Concavity in a coupling for the Ising model in a tilted field on an open chain of three sites

The bonds ⟨ij⟩ are 1–2, 2–3. With Pauli matrices, H = Σ J ZᵢZⱼ − Σ h Xᵢ − Σ b Zᵢ. Bound the lowest eigenvalue E(h) over the whole range given, and at its midpoint the ground-state mean O of dH/dh, which is −Σ Xᵢ.
  (a) J = −1; b = 1 on site 2 and 2 elsewhere; 2 ≤ h ≤ 6
  (b) J = −3; b = 1; 2 ≤ h ≤ 4
  (c) J = −1; b = 1; 1 ≤ h ≤ 5
  (d) J = −1; b = 1; 1 ≤ h ≤ 3

Bounds are rounded outwards (lower ones down, upper ones up). Percentages come from the rounded numbers as printed.

(a) No off-diagonal element is positive, so by Perron–Frobenius some ground state is nonnegative and has every symmetry. Up to the site permutation (1 3), the amplitudes (with their weights) are ψ₁ on ↑↑↑ (1), ψ₂ on ↓↑↑ (2), ψ₃ on ↑↓↑ (1), ψ₄ on ↓↓↑ (2), ψ₅ on ↓↑↓ (1), ψ₆ on ↓↓↓ (1). The weight w counts the configurations that share an amplitude. H is symmetric for the squared norm Σ wψ², and ⟨H⟩ = Σ wψ(Hψ)/Σ wψ². On the amplitudes, H acts as
  (Hψ)₁ = −7ψ₁ − 2hψ₂ − hψ₃
  (Hψ)₂ = −hψ₁ − ψ₂ − hψ₄ − hψ₅
  (Hψ)₃ = −hψ₁ − ψ₃ − 2hψ₄
  (Hψ)₄ = −hψ₂ − hψ₃ + ψ₄ − hψ₆
  (Hψ)₅ = −2hψ₂ + 5ψ₅ − hψ₆
  (Hψ)₆ = −2hψ₄ − hψ₅ + 3ψ₆

For any positive ψ, the lowest level is a weighted average of the entry-by-entry ratios Hψ/ψ, as the overlap of ψ with that nonnegative ground state shows. So the least ratio is a lower bound (Barta). Barta's bound at the two ends:
  at h = 2, ψ = (53, 17, 18, 8, 6, 4) gives Hψ = (−475, −151, −156, −70, −46, −32) and E ≥ −475/53 ≥ −8.97
  at h = 6, ψ = (49, 32, 34, 26, 21, 20) gives Hψ = (−931, −608, −640, −490, −399, −378) and E ≥ −19
A minimum of linear functions is concave, so in between E lies above the chord through these bounds: E ≥ −3.955 − 2.5075h.

The trial state (11, 6, 6, 4, 3, 3) gives
  E ≤ [−847 − 72 − 36 + 32 + 45 + 27 + (−198 − 216 − 114 − 120 − 45 − 33)h]/(121 + 72 + 36 + 32 + 9 + 9) = (−851 − 726h)/279,
so −13.985 ≤ E(4) ≤ −13.45. The midpoint's ground state is a trial state at both ends, so E(midpoint ± s) ≤ E(midpoint) ± sO. Thus (−19 + 13.45)/2 ≤ O ≤ (−13.45 + 8.97)/2, or −2.775 ≤ O ≤ −2.240. Numerically (uncertified) E(4) ≈ −13.471 and O ≈ −2.601, so the range is 21% of |O|.

(b) Now
  (Hψ)₁ = −9ψ₁ − 2hψ₂ − hψ₃
  (Hψ)₂ = −hψ₁ − ψ₂ − hψ₄ − hψ₅
  (Hψ)₃ = −hψ₁ + 5ψ₃ − 2hψ₄
  (Hψ)₄ = −hψ₂ − hψ₃ + ψ₄ − hψ₆
  (Hψ)₅ = −2hψ₂ + 7ψ₅ − hψ₆
  (Hψ)₆ = −2hψ₄ − hψ₅ − 3ψ₆

Barta's bound at the two ends:
  at h = 2, ψ = (56, 14, 9, 5, 4, 4) gives Hψ = (−578, −144, −87, −49, −36, −40) and E ≥ −289/28 ≥ −10.33
  at h = 4, ψ = (53, 25, 18, 16, 13, 17) gives Hψ = (−749, −353, −250, −224, −177, −231) and E ≥ −749/53 ≥ −14.14
The chord gives E ≥ −6.52 − 1.905h.

The trial state (14, 5, 3, 2, 2, 2) gives
  E ≤ [−1764 − 50 + 45 + 8 + 28 − 12 + (−182 − 180 − 54 − 40 − 24 − 12)h]/(196 + 50 + 9 + 8 + 4 + 4) = (−1745 − 492h)/271,
so −12.235 ≤ E(3) ≤ −11.88. The ends then give (−14.14 + 11.88) ≤ O ≤ (−11.88 + 10.33), or −2.260 ≤ O ≤ −1.550. Numerically E(3) ≈ −11.906 and O ≈ −1.914, so the range is 37% of |O|.

(c) Now
  (Hψ)₁ = −5ψ₁ − 2hψ₂ − hψ₃
  (Hψ)₂ = −hψ₁ − ψ₂ − hψ₄ − hψ₅
  (Hψ)₃ = −hψ₁ + ψ₃ − 2hψ₄
  (Hψ)₄ = −hψ₂ − hψ₃ + ψ₄ − hψ₆
  (Hψ)₅ = −2hψ₂ + 3ψ₅ − hψ₆
  (Hψ)₆ = −2hψ₄ − hψ₅ + ψ₆

Barta's bound at the two ends:
  at h = 1, ψ = (57, 14, 10, 4, 4, 2) gives Hψ = (−323, −79, −55, −22, −18, −10) and E ≥ −17/3 ≥ −5.67
  at h = 5, ψ = (46, 33, 30, 26, 24, 23) gives Hψ = (−710, −513, −460, −404, −373, −357) and E ≥ −171/11 ≥ −15.55
The chord gives E ≥ −3.2 − 2.47h.

The trial state (14, 8, 7, 5, 5, 4) gives
  E ≤ [−980 − 128 + 49 + 50 + 75 + 16 + (−322 − 384 − 168 − 190 − 100 − 60)h]/(196 + 128 + 49 + 50 + 25 + 16) = (−918 − 1224h)/464,
so −10.610 ≤ E(3) ≤ −9.89. The ends then give (−15.55 + 9.89)/2 ≤ O ≤ (−9.89 + 5.67)/2, or −2.830 ≤ O ≤ −2.110. Numerically E(3) ≈ −9.901 and O ≈ −2.637, so the range is 27% of |O|.

(d) Now
  (Hψ)₁ = −5ψ₁ − 2hψ₂ − hψ₃
  (Hψ)₂ = −hψ₁ − ψ₂ − hψ₄ − hψ₅
  (Hψ)₃ = −hψ₁ + ψ₃ − 2hψ₄
  (Hψ)₄ = −hψ₂ − hψ₃ + ψ₄ − hψ₆
  (Hψ)₅ = −2hψ₂ + 3ψ₅ − hψ₆
  (Hψ)₆ = −2hψ₄ − hψ₅ + ψ₆

Barta's bound at the two ends:
  at h = 1, ψ = (57, 14, 10, 4, 4, 2) gives Hψ = (−323, −79, −55, −22, −18, −10) and E ≥ −17/3 ≥ −5.67
  at h = 3, ψ = (55, 32, 27, 21, 19, 17) gives Hψ = (−548, −317, −264, −207, −186, −166) and E ≥ −548/55 ≥ −9.97
The chord gives E ≥ −3.52 − 2.15h.

The trial state (14, 6, 5, 3, 3, 2) gives
  E ≤ [−980 − 72 + 25 + 18 + 27 + 4 + (−238 − 240 − 100 − 78 − 42 − 18)h]/(196 + 72 + 25 + 18 + 9 + 4) = (−978 − 716h)/324,
so −7.820 ≤ E(2) ≤ −7.43. The ends then give (−9.97 + 7.43) ≤ O ≤ (−7.43 + 5.67), or −2.540 ≤ O ≤ −1.760. Numerically E(2) ≈ −7.444 and O ≈ −2.210, so the range is 35% of |O|.